Random springs in a harmonic chain: the zero-point energy

Atoms of mass 1 on the infinite chain have one displacement x each. A site has 2 neighbours. A bond costs ½K(x_i − x_j)², with K = 1, and each site has a tether ½x². Independently, with probability 2/3, each bond has its stiffness multiplied by 4.
Bound the quantum ground-state energy per atom, e, with ħ = 1.

Bounds and ranges, including those in percent, are rounded outwards (lower ends down, upper ends up). Gaps and other percentages come from the printed bounds.

Let ξ = 1 or 4 be the factor on a bond's stiffness, so that ξ_k = ⟨ξᵏ⟩ = 3, 11, 43, 171. With D the force-constant matrix in mass-weighted coordinates, e = ½ tr √D per atom. This is 0.838804 to 0.838805 if every ξ = 1, and 1.402835 to 1.402836 if every ξ = 4. It is jointly concave in the ξ's and, as a trace norm, jointly convex in their square roots. By Jensen's inequality, the uniform crystal with ξ = 3 gives e ≤ 1.2456, and that with ξ = 25/9 = ⟨√ξ⟩² gives e ≥ 1.2076. Raising one ξ lowers D^(−1/2), and with it the slope of e in any other, so e is also concave in the probability. Two pure domains thus give e ≥ 1/3 × 0.838804 + 2/3 × 1.402835 ≥ 1.2148.

At most μ₀ = 1 mode per atom can have ω > 0. The moments μ_k = tr Dᵏ per atom are sums over closed walks on the springs. Staying on one has the weight K(1/m_i + 1/m_j), and stepping to another at the same atom ±K/m (a tether is a spring with one end fixed). Using one bond j times brings a factor ξ_j:
μ₁ = 1 + 2ξ₁ = 7
μ₂ = 1 + 4ξ₁ + 4ξ₂ + 2ξ₁² = 75
μ₃ = 1 + 6ξ₁ + 12ξ₂ + 6ξ₁² + 8ξ₃ + 12ξ₁ξ₂ = 945
μ₄ = 1 + 8ξ₁ + 24ξ₂ + 12ξ₁² + 32ξ₃ + 48ξ₁ξ₂ + 16ξ₄ + 32ξ₁ξ₃ + 18ξ₂² + 4ξ₁²ξ₂ = 12795

Now 2e sums ω over the modes, and μ_k sums ω²ᵏ. By Hölder's inequality, e ≤ ½√(μ₀μ₁) ≤ 1.3229 and e ≥ ½√(μ₁³/μ₂) ≥ 1.0692. Polynomials that are nonnegative for ω ≥ 0 and have no odd power beyond ω, summed over the modes, do better:
(ω − 1.5)²(ω − 3.5)²(ω² + 10ω + 30.25) = ω⁶ − 34.25ω⁴ + 576.4375ω² − 1312.5ω + 833.765625 ≥ 0, so 2625e ≤ 833.765625μ₀ + 576.4375μ₁ − 34.25μ₂ + μ₃, or e ≤ 1.2363.
ω(ω − 2)²(ω − 4)²(11ω³ + 132ω² + 556ω + 864) = 11ω⁸ − 456ω⁶ + 6576ω⁴ − 47360ω² + 55296ω ≥ 0, so 110592e ≥ 47360μ₁ − 6576μ₂ + 456μ₃ − 11μ₄, or e ≥ 1.1618.

Such polynomials with n double roots need the moments up to μ_2n, and the best roots are Gauss nodes. The moments are exact, from an expansion in the fluctuations of ξ with the listed number of terms.
n | μ_2n/μ_(2n−1) | terms | e ≥ | e ≤ | gap/upper bound | seconds from n − 1 to n
2 | 13.5 | 24 | 1.175 | 1.234 | 4.8% | 0.001
3 | 14.5 | 64 | 1.2067 | 1.2243 | 1.4% | 0.001
4 | 15.0 | 156 | 1.2163 | 1.2224 | 0.50% | 0.002
5 | 15.3 | 356 | 1.22000 | 1.22196 | 0.16% | 0.003
6 | 15.5 | 784 | 1.22116 | 1.22185 | 0.056% | 0.003
8 | 15.8 | 3536 | 1.221724 | 1.221804 | 0.0065% | 0.01
10 | 16.0 | 15104 | 1.221790 | 1.221801 | 0.00090% | 0.04
In all, 1.221790 ≤ e ≤ 1.221801.

The random mixture lies 0.573% to 0.575% above two pure domains. At other probabilities, with n = 15:
probability | μ₁ | μ₂ | e ≥ | e ≤ | excess over domains
0.1 | 3.6 | 19.58 | 0.897812 | 0.897813 | 0.290% to 0.292%
0.25 | 4.5 | 33.125 | 0.985348 | 0.985350 | 0.564% to 0.566%
0.5 | 6 | 57.5 | 1.128470 | 1.128471 | 0.682% to 0.683%
0.75 | 7.5 | 84.125 | 1.267791 | 1.267792 | 0.472% to 0.473%
0.9 | 8.4 | 101.18 | 1.349366 | 1.349367 | 0.217% to 0.218%